Weighted clusters for the SU(3) Heisenberg model on the pendant-spin prismatic pentagonal lattice, J = (1, 1, 1, 1, 1)

SU(3) spins, each with three colours, sit on the infinite prismatic pentagonal lattice with one extra site hanging from every site. Its 2D cell has six sites (A, B1, B2, C1, C2, D), and B2(−1,0) is B2 shifted by (−1,0) cells. Each cell's eight bonds form five symmetry classes:
class 1, J₁ = 1: B1–B2, B1–B2(−1,0) (making chains)
class 2, J₂ = 1: A–B1, A–B2(0,−1) (making three-site paths)
class 3, J₃ = 1: A–A(1,0) (making chains)
class 4, J₄ = 1: B1–C1, B2–C2 (to the pendant sites, making dimers)
class 5, J₅ = 1: A–D (to the pendant sites, making dimers)
H = Σ J Pᵢⱼ counts each bond once. Pᵢⱼ swaps two sites' colours. Bound the ground-state energy per site, e.

Bounds are rounded outwards (lower ones down, upper ones up). Unless stated otherwise, gaps and percentages come from the printed numbers.

Let p₁, p₂, p₃, p₄, p₅ be the means of ⟨P⟩ over each class. Then e = (1/3)p₁ + (1/3)p₂ + (1/6)p₃ + (1/3)p₄ + (1/6)p₅. The contents of Young diagrams with at most three rows show p₄ ≥ −1 on a bond, p₅ ≥ −1 on a bond, 2p₁ + p₂ + p₄ ≥ −2 on a four-arm star (B1, A, B2, C1, B2(−1,0)) and 2p₂ + 2p₃ + p₅ ≥ −2 on a five-arm star (A, B1, D, A(1,0), A(−1,0), B2(0,−1)). Multiplying by 1/6, 1/12, 1/6 and 1/12 and summing gives e ≥ −0.7500.

Any state bounds e from above. These repeat a unit along the given cell vectors, perhaps with commuting or disjoint gates on top, so that interval arithmetic can evaluate them on the infinite lattice.
optimized unit | repeated by | e ≤
twelve unentangled spins | (2,0) (1,−1) | 10⁻⁶
two 10-site and one 4-site cluster | (3,1) (1,−1) | −0.4665
two 10-site and one 4-site cluster joined by five 3-site gates | (3,1) (1,−1) | −0.4945

For Anderson's cluster bound, spread one cell's total couplings, 2 for p₁, 2 for p₂, 1 for p₃, 2 for p₄ and 1 for p₅, over the matching terms in a cluster, to make an operator W. Averaged over its symmetry copies, ⟨W⟩ = 6e in the ground state, so e ≥ λ/6 for its lowest eigenvalue λ. The weights can be tuned, and other terms added with weights that cancel over equivalent places, since neither changes that average. These are two of 8 clusters tried with tuned weights, each the best trade-off of bound and simplicity in its size range:
I, a pentagon with five of its twelve neighbours: A, B1, B2, B1(1,0), A(1,0), C2, C1, C1(1,0), D, D(1,0)
II, a pentagon with six of its twelve neighbours: A, B1, B2, B1(1,0), A(1,0), C2, A(0,1), C1, C1(1,0), D, D(1,0)

The table has certified lower bounds on e, with the number of free weights in brackets. The gap is from a row's best bound to the best trial state's energy, relative to 0.9389, that state's depth below the infinite-temperature energy 4/9.
cluster | sites | bonds by class | equal weights | tuned weights | added pair terms | gap | seconds
I | 10 | 2+2+1+3+2 | −0.7386 | −0.7385 (1) | −0.7385 (2) | 26% | 0.5
II | 11 | 2+3+1+3+2 | −0.7145 | −0.7094 (2) | −0.6940 (6) | 21% | 5
On II, tuned weights close 2.3% of the gap from −0.7145 and added pair terms 7.0%.

Number the sites of II from 1 to 11. Each row's terms share its weight evenly.
for | terms | equal weight | mean in a ground state of that W | tuned weight
p₁ | 2–3, 3–4 | 2 | −0.275 | 2
p₂ | 1–2, 4–5 | 4/3 | −0.440 | 1.5
p₂ | 3–7 | 2/3 | −0.690 | 0.5
p₃ | 1–5 | 1 | −0.534 | 1
p₄ | 2–8, 4–9 | 4/3 | −0.810 | 1.3
p₄ | 3–6 | 2/3 | −0.690 | 0.7
p₅ | 1–10, 5–11 | 1 | −0.618 | 1
Equal weights let p₂ be −0.690 on 3–7 but −0.440 on the equivalent 1–2. Tuning gives these two terms the weights 0.50 and 0.75, and both means become −0.531 in a mixture of the tuned W's lowest states. For the Young diagrams [4,4,3], [5,3,3], [5,4,2], [6,3,2], [7,2,2], W's lowest levels are −4.2581, −4.2433, −4.1967, −4.1260, −3.5959, and no other sector goes below the least of them. With these rounded weights, interval Cholesky factorization proves W ≥ −4.2582, so e ≥ −0.7097. The table's −0.7094 comes from a separate certificate, with the weights tuned to seven decimals.

That optimum still tells apart operators that the lattice makes equivalent. Added terms equalize the sets (a), (b) and (c) in turn, each the best of up to four tried, using three of the four further free weights.
set | added terms | mean just before its turn | weight
(a) | P on 1–8, 5–9 | −0.034 | 0.2
(a) | P on 6–7 | −0.942 | −0.2
(b) | P on 2–6, 4–6 | 0.140 | −0.3
(b) | P on 3–8, 3–9 | 0.351 | 0.3
(c) | P on 1–6, 5–6 | 0.367 | −0.1
(c) | P on 7–8, 7–9 | 0.494 | 0.1
The seven earlier weights are now 2, 1.17, 0.83, 1, 0.61, 1.39, 1. With this rounding, W ≥ −4.1654, so e ≥ −0.6943, a gain of 0.0154. With unrounded weights, the three steps bring 65%, 28% and 7% of the gain. The table's −0.6940 comes from a separate certificate, with all six free weights tuned to seven decimals.

The best lower bound is the table's entry for II with added pair terms, whose certificate isn't printed. So −0.6940 ≤ e ≤ −0.4945, which is 0.4945 to 0.6940 below the unentangled state's 0.
uncertified mean | optimum of cluster II | best trial state | difference × coefficient in e
p₁ | −0.3515 | −0.1623 | 0.0631
p₂ | −0.4289 | −0.1308 | 0.0994
p₃ | −0.6080 | −0.0141 | 0.0990
p₄ | −0.6968 | −0.8024 | −0.0352
p₅ | −0.6011 | −0.7621 | −0.0268
The last column adds up to 0.1995, which is cluster II's gap.

Retuning cluster I, without added terms, at other values of J₄ gives these bounds, beside some of its uncertified means:
J₄ | e ≥ | p₄
0.25 | −0.6289 | −0.04
0.5 | −0.6459 | −0.36
0.75 | −0.6859 | −0.57
1.25 | −0.7984 | −0.75
1.5 | −0.8630 | −0.80
2 | −1.0046 | −0.92
Used as a trial state at another J₄, the original ground state has energy e + ((1/3)p₄)(J₄ − 1), which can't be below that row's bound. Since e ≤ −0.4945, J₄ = 0.25 gives p₄ ≤ (−0.6289 + 0.4945)/(−0.25) ≤ 0.538.